Which of P, Q, G, T1 and T2 are needed: 10 electrons in 8 orbitals of glycolonitrile with its C2–H7 bond stretched to 1.50 Å

Glycolonitrile (C₂H₃NO, SMILES OCC#N, with its heavy atoms numbered from the left), with its C2–H7 bond stretched from 1.10 to 1.50 Å. Bond lengths in Å: O–C2 1.41; C2–H6 1.10. We keep 10 electrons in 8 atom-centred combinations of RHF/cc-pVDZ orbitals, and freeze the other 20. They are 1 = sp(O→C2), 2 = sp(C2→O), 3 = sp(O), 4 = sp(C2→H6), 5 = s(H6), 6 = p(O), 7 = sp(C2→H7), 8 = s(H7).

H = Σ h_pq E_pq + ½ Σ (pq|rs)(E_pq E_rs − δ_qr E_ps), where E_pq = a_p†a_q + b_p†b_q, and a and b annihilate up and down electrons. Our bounds are for this finite model, defined by these rounded integrals, with h_pq = h_qp, (pq|rs) = (qp|rs) = (rs|pq) and all others zero. Repulsion integrals under 10 were replaced by their mean field. All energies are in millihartree.
h11 = −5586, h22 = −4468, h33 = −5209, h44 = −4145, h55 = −3086, h66 = −4994, h77 = −4061, h88 = −2845, h12 = −478, h13 = −356, h14 = 38, h15 = −41, h16 = −1, h17 = 5, h18 = −16, h23 = −83, h24 = −168, h25 = −109, h26 = 9, h27 = −171, h28 = −24, h34 = 37, h35 = −20, h36 = 3, h37 = −62, h38 = 14, h45 = −393, h46 = 77, h47 = −23, h48 = −32, h56 = −22, h57 = −42, h58 = −34, h67 = −14, h68 = 3, h78 = −172
(11|11) = 1031, (11|22) = 536, (11|33) = 732, (11|44) = 386, (11|55) = 265, (11|66) = 769, (11|77) = 380, (11|88) = 240, (22|22) = 782, (22|33) = 387, (22|44) = 643, (22|55) = 372, (22|66) = 420, (22|77) = 610, (22|88) = 309, (33|33) = 898, (33|44) = 297, (33|55) = 221, (33|66) = 716, (33|77) = 306, (33|88) = 224, (44|44) = 818, (44|55) = 501, (44|66) = 326, (44|77) = 620, (44|88) = 311, (55|55) = 798, (55|66) = 242, (55|77) = 366, (55|88) = 231, (66|66) = 770, (66|77) = 320, (66|88) = 219, (77|77) = 725, (77|88) = 400, (88|88) = 713
(12|12) = 17, (13|13) = 64, (16|16) = 71, (23|23) = 10, (24|24) = 63, (27|27) = 57, (36|36) = 92, (45|45) = 16, (47|47) = 62, (78|78) = 11
(11|12) = 10, (11|13) = 67, (11|14) = −25, (11|17) = −19, (11|24) = 29, (11|25) = 15, (11|27) = 24, (11|47) = −20, (11|78) = −10, (22|12) = 32, (22|13) = 36, (22|23) = −42, (22|24) = 29, (22|25) = 18, (22|27) = 21, (22|28) = 10, (22|45) = −21, (22|47) = −21, (22|48) = 11, (22|57) = 16, (22|78) = −25, (33|12) = −18, (33|13) = 15, (33|14) = −18, (33|17) = −15, (33|23) = 32, (33|24) = 16, (33|25) = 12, (33|27) = 26, (33|47) = −11, (44|13) = 23, (44|14) = 13, (44|17) = 12, (44|23) = −36, (44|24) = 23, (44|27) = −24, (44|28) = 11, (44|46) = 18, (44|47) = 19, (44|48) = 10, (44|78) = −25, (55|13) = 11, (55|23) = −16, (55|24) = 17, (55|25) = −25, (55|26) = −10, (55|27) = −20, (55|45) = 30, (55|47) = 12, (55|57) = −24, (66|13) = 27, (66|14) = −18, (66|17) = −15, (66|23) = 14, (66|24) = 22, (66|25) = 13, (66|27) = 18, (66|47) = −15, (77|13) = 28, (77|17) = 13, (77|23) = −28, (77|24) = −18, (77|25) = 15, (77|27) = 28, (77|37) = −16, (77|45) = −18, (77|47) = 32, (77|57) = 18, (88|13) = 16, (88|24) = −14, (88|27) = 18, (88|28) = −11, (88|47) = 24, (88|57) = 12
(13|27) = 10, (16|24) = −13, (16|36) = 40, (24|47) = −10

We want the energy E of the lowest singlet to within 0.7. In which order should the standard conditions be added, and which make others redundant? The variational 2-RDM (two-electron reduced density matrix) lower bound, or bootstrap, is a semidefinite program. Its unknowns are the one- and two-body moments (expectation values), and it minimizes ⟨H⟩ under conditions that the true state meets. The moments that it finds, the minimizer, need not be those of any state. They can be taken real, and averaged over spin rotations. They obey the sum rules ⟨N⟩ = 10, ⟨E_pq N⟩ = 10⟨E_pq⟩ and ⟨S²⟩ = 0, with ⟨b_p†a_q S₊⟩ = 0 since S₊ = Σ a_p†b_p annihilates a singlet. The usual conditions are ⟨O†O⟩ ≥ 0 for every O that removes two electrons (the P condition), adds two (Q) or moves one (G), and each splits into a singlet and a triplet block by the spin of O. We start with Q alone. We leave aside doublet T2, which is by far the largest block. At each step we try several further conditions, and keep the cheapest that meets the target, or else the cheapest that gains at least half as much as the best.

For orbital 1, say, α1 = a1†a1, β1 = b1†b1, α1′ = 1 − α1, n1 = E11, q1 = n1 − 1, S1 is its spin, and s1 projects on single occupation. A configuration lists the number of electrons in each orbital. The upper bound comes from a trial state, here the lowest singlet eigenvector, at −27273.622. Its main configurations, with their weights rounded down, are 11211211 20.6%, 20211211 11.9%, 11220211 9.4%, 11211220 6.1%, 20220211 6.0%, 11202211 5.2%. Numbers are computed in floating point unless they are called proved. Proved bounds are rounded outwards. Unproved energies and gains can be off by 1 in their last digit, as we round them so that they add up. Working uses the printed numbers, an expectation value given without working uses the unrounded moments, and a 0 may be a small number rounded.

Step 1. Q alone gives −28562.739, which leaves a gap of 1289.117. We show a few of the moments, rounded, in units of 10⁻³. We mostly pick ones that differ a lot from the trial state's, or that a test below depends on.
moment | meaning | trial state | minimizer
q5 | excess electrons in s(H6) | −116 | −1013
s5 | s(H6) singly occupied | 582 | 1999
q2q5 | excess electrons in sp(C2→O) times excess electrons in s(H6) | 40 | 2950
q4q5 | excess electrons in sp(C2→H6) times excess electrons in s(H6) | −409 | −1953
S2·S5 | spin correlation of sp(C2→O) and s(H6) | −9 | −802
E21 | an electron from sp(O→C2) to sp(C2→O) | 953 | 1369
E54n5 | an electron from sp(C2→H6) to s(H6), times electrons in s(H6) | 412 | 1332
Against the trial state, the minimizer changes the terms of H that move no electrons by −916.23. Among the others, it saves most on moving an electron from sp(O→C2) to sp(C2→O) (−347.82), then an electron from sp(C2→H6) to s(H6) (−256.33).

To find the numbered tests, we scan thousands of simple inequalities at the minimizer, and pick a few that it breaks, favouring short ones with a large estimated gain.

(1) This tests the amplitude for moving an electron from sp(C2→H6) to s(H6) with the P operators u = a4b5, v = b4a5 and w = a5b5.
⟨u†u⟩ = ⟨α4β5⟩ = −476, which is already impossible
⟨v†v⟩ = ⟨β4α5⟩ = −476, which is already impossible
⟨w†w⟩ = ⟨α5β5⟩ = −1006, which is already impossible
⟨u†v⟩ = ⟨−a4†b5†b4a5⟩ = −5
⟨u†w⟩ = ⟨a5†a4β5⟩ = 666
⟨v†w⟩ = ⟨−b5†b4α5⟩ = −666
For O = u − v − w, ⟨O†O⟩ = −476 + (−476) + (−1006) − 2(−5) − 2(666) + 2(−666) = −4612, which is impossible. The trial state gives 482.

(2) An orbital that is empty or doubly occupied acts as a spin ½ (Anderson's pseudospin), which adding a pair flips. W = ¼[(n4 − 1)(n5 − 1) + (E45² + E54²)] is a product of the pseudospins of sp(C2→H6) and s(H6). It is ¼ or −¾ if neither is singly occupied, and otherwise 0. So W ≥ −¾(1 − s5).
⟨¾(1 − s5) + W⟩ = ⟨¾ − ¾ s5 + ¼ q4q5 + ½ E54²⟩ = 750 − ¾(1999) + ¼(−1953) + ½(5) = −1235, which is impossible. The trial state gives 404.

Erdahl's T1 condition is ⟨O†O + OO†⟩ ≥ 0 for any sum O of products of three annihilators. The three-body terms cancel. T2 is like T1, but for products of a creator followed by two annihilators. Doublet or quartet limits O to that spin.
A condition's cost is its number of Lagrange multipliers: one for an equation or inequality, and r(r + 1)/2 for each spin block with r rows, which makes 6304 for P, Q and G. Its least eigenvalue is that of its matrix at the current minimizer, in the moments' units, with a row for each distinct product of operators. Its gain is the rise in the bound when we add it and solve again.
condition | cost | least eigenvalue | gain
singlet P | 666 | −1959 | 1111.975
triplet P | 406 | −499 | 483.273
singlet G | 2080 | −5912 | 1271.566
triplet G | 2080 | −2957 | 1170.461
doublet T1 | 14196 | −1977 | 1266.588
quartet T1 | 1596 | −500 | 503.820
quartet T2 | 25200 | −2957 | 1266.349
We keep singlet P, and the gap falls to 177.142.

Step 2.
moment | meaning | trial state | minimizer
q2q7 | excess electrons in sp(C2→O) times excess electrons in sp(C2→H7) | −36 | −427
q2q8 | excess electrons in sp(C2→O) times excess electrons in s(H7) | 30 | 502
q4q7 | excess electrons in sp(C2→H6) times excess electrons in sp(C2→H7) | −15 | −349
q5q8 | excess electrons in s(H6) times excess electrons in s(H7) | −16 | −454
E72 | an electron from sp(C2→O) to sp(C2→H7) | 25 | 4

(3) An odd number of electrons in sp(O→C2), sp(C2→O) and s(H6) leaves a net spin. With Y = q1 − q2 + q5 + 2 q8 and T = S1 + S2 − S5, Y + 2Tz is odd, so its square is at least 1, and averaging over rotations gives 3Y² + 4T² ≥ 3.
⟨Y²⟩ = ⟨7 − s1 − s2 − s5 − 4 s8 − 2 q1q2 + 2 q1q5 + 4 q1q8 − 2 q2q5 − 4 q2q8 + 4 q5q8⟩ = 7000 − 656 − 647 − 687 − 4(744) − 2(−314) + 2(−92) + 4(−366) − 2(307) − 4(502) + 4(−454) = −3424
⟨T²⟩ = ⟨¾ s1 + ¾ s2 + ¾ s5 + 2 S1·S2 − 2 S1·S5 − 2 S2·S5⟩ = ¾(656) + ¾(647) + ¾(687) + 2(−479) − 2(48) − 2(5) = 428.5
⟨3Y² + 4T² − 3⟩ = 3(−3424) + 4(428.5) − 3000 = −11558, which is impossible. The trial state gives 8074.

(4) This tests the amplitude for moving two electrons from sp(C2→O) and sp(C2→H6) to sp(O→C2) and s(H6) with the T1 operators u = a2a4b7 and v = a1a5b7, writing (u,v) for ⟨u†v + vu†⟩.
(u,u) = ⟨α2α4β7 + α2′α4′β7′⟩ = ⟨1 − α2 − α4 − β7 + α2α4 + α2β7 + α4β7⟩ = 1000 − 409 − 566 − 570 + 142 + 133 + 227 = −43, which is already impossible
(v,v) = ⟨α1α5β7 + α1′α5′β7′⟩ = ⟨1 − α1 − α5 − β7 + α1α5 + α1β7 + α5β7⟩ = 1000 − 601 − 458 − 570 + 272 + 406 + 348 = 397
(u,v) = ⟨a1†a5†a4a2⟩ = 184
For O = 2u − v, (O,O) = 4(−43) + 397 − 4(184) = −511, which is impossible. The trial state gives 241.

condition | cost | least eigenvalue | gain
triplet P | 406 | −196 | 48.217
singlet G | 2080 | −657 | 163.229
triplet G | 2080 | −139 | 60.939
doublet T1 | 14196 | −302 | 155.314
quartet T1 | 1596 | −240 | 86.028
quartet T2 | 25200 | −356 | 159.014
We keep quartet T1, and the gap falls to 91.114.

Step 3.
moment | meaning | trial state | minimizer
s8 | s(H7) singly occupied | 656 | 694
q2q7 | excess electrons in sp(C2→O) times excess electrons in sp(C2→H7) | −36 | −250
q4q7 | excess electrons in sp(C2→H6) times excess electrons in sp(C2→H7) | −15 | −248
q5q8 | excess electrons in s(H6) times excess electrons in s(H7) | −16 | −253
E13 | an electron from sp(O) to sp(O→C2) | 2 | 32

(5) X = q2 + q4 + q7, the electrons in sp(C2→O), sp(C2→H6) and sp(C2→H7) less 3, takes integer values, so X² ≥ X.
⟨X⟩ = ⟨q2 + q4 + q7⟩ = −196 + 140 + 74 = 18
⟨X²⟩ = ⟨3 − s2 − s4 − s7 + 2 q2q4 + 2 q2q7 + 2 q4q7⟩ = 3000 − 627 − 651 − 689 + 2(−175) + 2(−250) + 2(−248) = −313
⟨½X(X − 1)⟩ = ½(−313) − ½(18) = −165.5, which is impossible. The trial state gives 518.

(6) This tests the amplitude for moving a pair from sp(C2→H7) to s(H7) with the T1 operators u = a5a8b8, v = a5a7b7 and w = a4a7b7.
(u,u) = ⟨α5α8β8 + α5′α8′β8′⟩ = ⟨1 − α5 − α8 − β8 + α5α8 + α5β8 + α8β8⟩ = 26
(v,v) = ⟨α5α7β7 + α5′α7′β7′⟩ = ⟨1 − α5 − α7 − β7 + α5α7 + α5β7 + α7β7⟩ = 278
(w,w) = ⟨α4α7β7 + α4′α7′β7′⟩ = ⟨1 − α4 − α7 − β7 + α4α7 + α4β7 + α7β7⟩ = 32
(u,v) = ⟨a8†b8†b7a7⟩ = 146
(u,w) = 0
(v,w) = ⟨−a5†a4 + a5†a4α7 + a5†a4β7⟩ = 59
For O = 3u − 2v + w, (O,O) = 9(26) + 4(278) + 32 − 12(146) + 6(0) − 4(59) = −610, which is impossible. The trial state gives 251.

condition | cost | least eigenvalue | gain
triplet P | 406 | 0.13 | 0.000
singlet G | 2080 | −287 | 78.045
triplet G | 2080 | −25 | 16.560
doublet T1 | 14196 | −61 | 69.298
quartet T2 | 25200 | −74 | 73.180
The last addition has cut the gain of triplet P from 48.217 to 0.000. We keep singlet G, and the gap falls to 13.069.

Step 4.
moment | meaning | trial state | minimizer
S1·S2 | spin correlation of sp(O→C2) and sp(C2→O) | −415 | −431
S4·S7 | spin correlation of sp(C2→H6) and sp(C2→H7) | 16 | 50
S5·S8 | spin correlation of s(H6) and s(H7) | 15 | 51
E13 | an electron from sp(O) to sp(O→C2) | 2 | 4
E85E47 | electrons from s(H6) to s(H7) and from sp(C2→H7) to sp(C2→H6) | −450 | −387
Against the trial state, the minimizer changes the terms of H that move no electrons by −21.14. Among the others, it saves most on moving an electron from sp(O) to sp(O→C2) (−0.71), then a pair from sp(C2→H6) to s(H6) (−0.32), then a pair from sp(O→C2) to sp(C2→O) (−0.31).

(7) This tests the amplitude for moving two electrons from s(H6) and sp(C2→H7) to sp(C2→H6) and s(H7) with the T1 operators u = a4a8b8, v = a5b7a8 and w = b5a7a8.
(u,u) = ⟨α4α8β8 + α4′α8′β8′⟩ = ⟨1 − α4 − α8 − β8 + α4α8 + α4β8 + α8β8⟩ = 177
(v,v) = ⟨α5β7α8 + α5′β7′α8′⟩ = ⟨1 − α5 − β7 − α8 + α5β7 + α5α8 + β7α8⟩ = 362
(w,w) = ⟨β5α7α8 + β5′α7′α8′⟩ = ⟨1 − β5 − α7 − α8 + β5α7 + β5α8 + α7α8⟩ = 3
(u,v) = ⟨−a4†b8†b7a5⟩ = −260
(u,w) = ⟨a4†b8†b5a7⟩ = 33
(v,w) = ⟨−a5†b7†b5a7⟩ = −34
For O = 3u + 2v − 2w, (O,O) = 9(177) + 4(362) + 4(3) + 12(−260) − 12(33) − 8(−34) = −191, which is impossible. The trial state gives 123.

(8) This tests the amplitude for moving two electrons from sp(O→C2) and sp(C2→H7) to sp(C2→O) and s(H7) with the T2 operators u = b2†a1a2, v = b4†a1a4 and w = b7†a2a8.
(u,u) = ⟨α1α2β2′ + α1′α2′β2⟩ = ⟨β2 + α1α2 − α1β2 − α2β2⟩ = 390 + 1 − 288 − 104 = −1, which is already impossible
(v,v) = ⟨α1α4β4′ + α1′α4′β4⟩ = ⟨β4 + α1α4 − α1β4 − α4β4⟩ = 570 + 340 − 365 − 274 = 271
(w,w) = ⟨α2β7′α8 + α2′β7α8′⟩ = ⟨β7 − α2β7 + α2α8 − β7α8⟩ = 534 − 188 + 174 − 332 = 188
(u,v) = ⟨−a2†b4†b2a4⟩ = 26
(u,w) = ⟨a8†b2†b7a1⟩ = 30
(v,w) = 0
For O = 9u − v − w, (O,O) = 81(−1) + 271 + 188 − 18(26) − 18(30) + 2(0) = −630, which is impossible. The trial state gives 350.

condition | cost | least eigenvalue | gain
triplet P | 406 | 0.38 | 0.000
triplet G | 2080 | −40 | 8.095
doublet T1 | 14196 | −19 | 10.432
quartet T2 | 25200 | −40 | 11.633
We keep triplet G, and the gap falls to 4.974.

Step 5. The unit is now 10⁻⁴.
moment | meaning | trial state | minimizer
S1·S2 | spin correlation of sp(O→C2) and sp(C2→O) | −4147 | −4186
S1·S8 | spin correlation of sp(O→C2) and s(H7) | 122 | 201
S2·S7 | spin correlation of sp(C2→O) and sp(C2→H7) | 126 | 205
E46 | an electron from p(O) to sp(C2→H6) | −1310 | −1336
E21n2 | an electron from sp(O→C2) to sp(C2→O), times electrons in sp(C2→O) | 3458 | 3430

(9) This tests the amplitude for moving an electron from sp(O→C2) to sp(C2→O) with the T2 operators u = b1†a1a2, v = b2†a1a2 and w = b8†a2a8.
(u,u) = ⟨α1β1′α2 + α1′β1α2′⟩ = ⟨β1 − α1β1 + α1α2 − β1α2⟩ = 8
(v,v) = ⟨α1α2β2′ + α1′α2′β2⟩ = ⟨β2 + α1α2 − α1β2 − α2β2⟩ = 5
(w,w) = ⟨α2α8β8′ + α2′α8′β8⟩ = ⟨β8 + α2α8 − α2β8 − α8β8⟩ = 3167
(u,v) = ⟨b2†b1 − b2†b1α1 − b2†b1α2⟩ = 5
(u,w) = ⟨a1†b8†b1a8⟩ = −134
(v,w) = ⟨a8†b2†b8a1⟩ = 34
For O = 20u − 17v + w, (O,O) = 400(8) + 289(5) + 3167 − 680(5) + 40(−134) − 34(34) = −2104, which is impossible. The trial state gives 7068.

condition | cost | least eigenvalue | gain
triplet P | 406 | 5.4 | 0.000
doublet T1 | 14196 | −29 | 3.532
quartet T2 | 25200 | −32 | 3.542
We keep doublet T1, and the gap falls to 1.442.

We stop here, at our limit of five steps.

The bound falls short of the target.

T2′ extends T2 by letting each of its two squares add its own single annihilators, on any of the same orbitals, to O.
We are left with singlet Q, triplet Q, singlet P, quartet T1, singlet G, triplet G and doublet T1, which cost 21690 and leave 1.442. For comparison, P, Q and G leave 5.436, and all nine blocks leave 0.961. Adding all of T2′ to those, at a cost of 164856, would leave 0.090.

For the conditions that we kept, the Lagrange multipliers write H as a constant plus terms with nonnegative expectation values (a sum-of-squares certificate, too long to print). Rounding them and the trial state, checking in exact arithmetic and rounding the result outwards proves −27275.064 ≤ E ≤ −27273.621.
Evaluating the certificate in the trial state shows where the remaining gap is, rounded so as to add up: 0.084 in singlet Q, 0.092 in triplet Q, 0.041 in quartet T1, 0.448 in singlet G, 0.060 in triplet G and 0.717 in doublet T1. The other condition has under 0.001.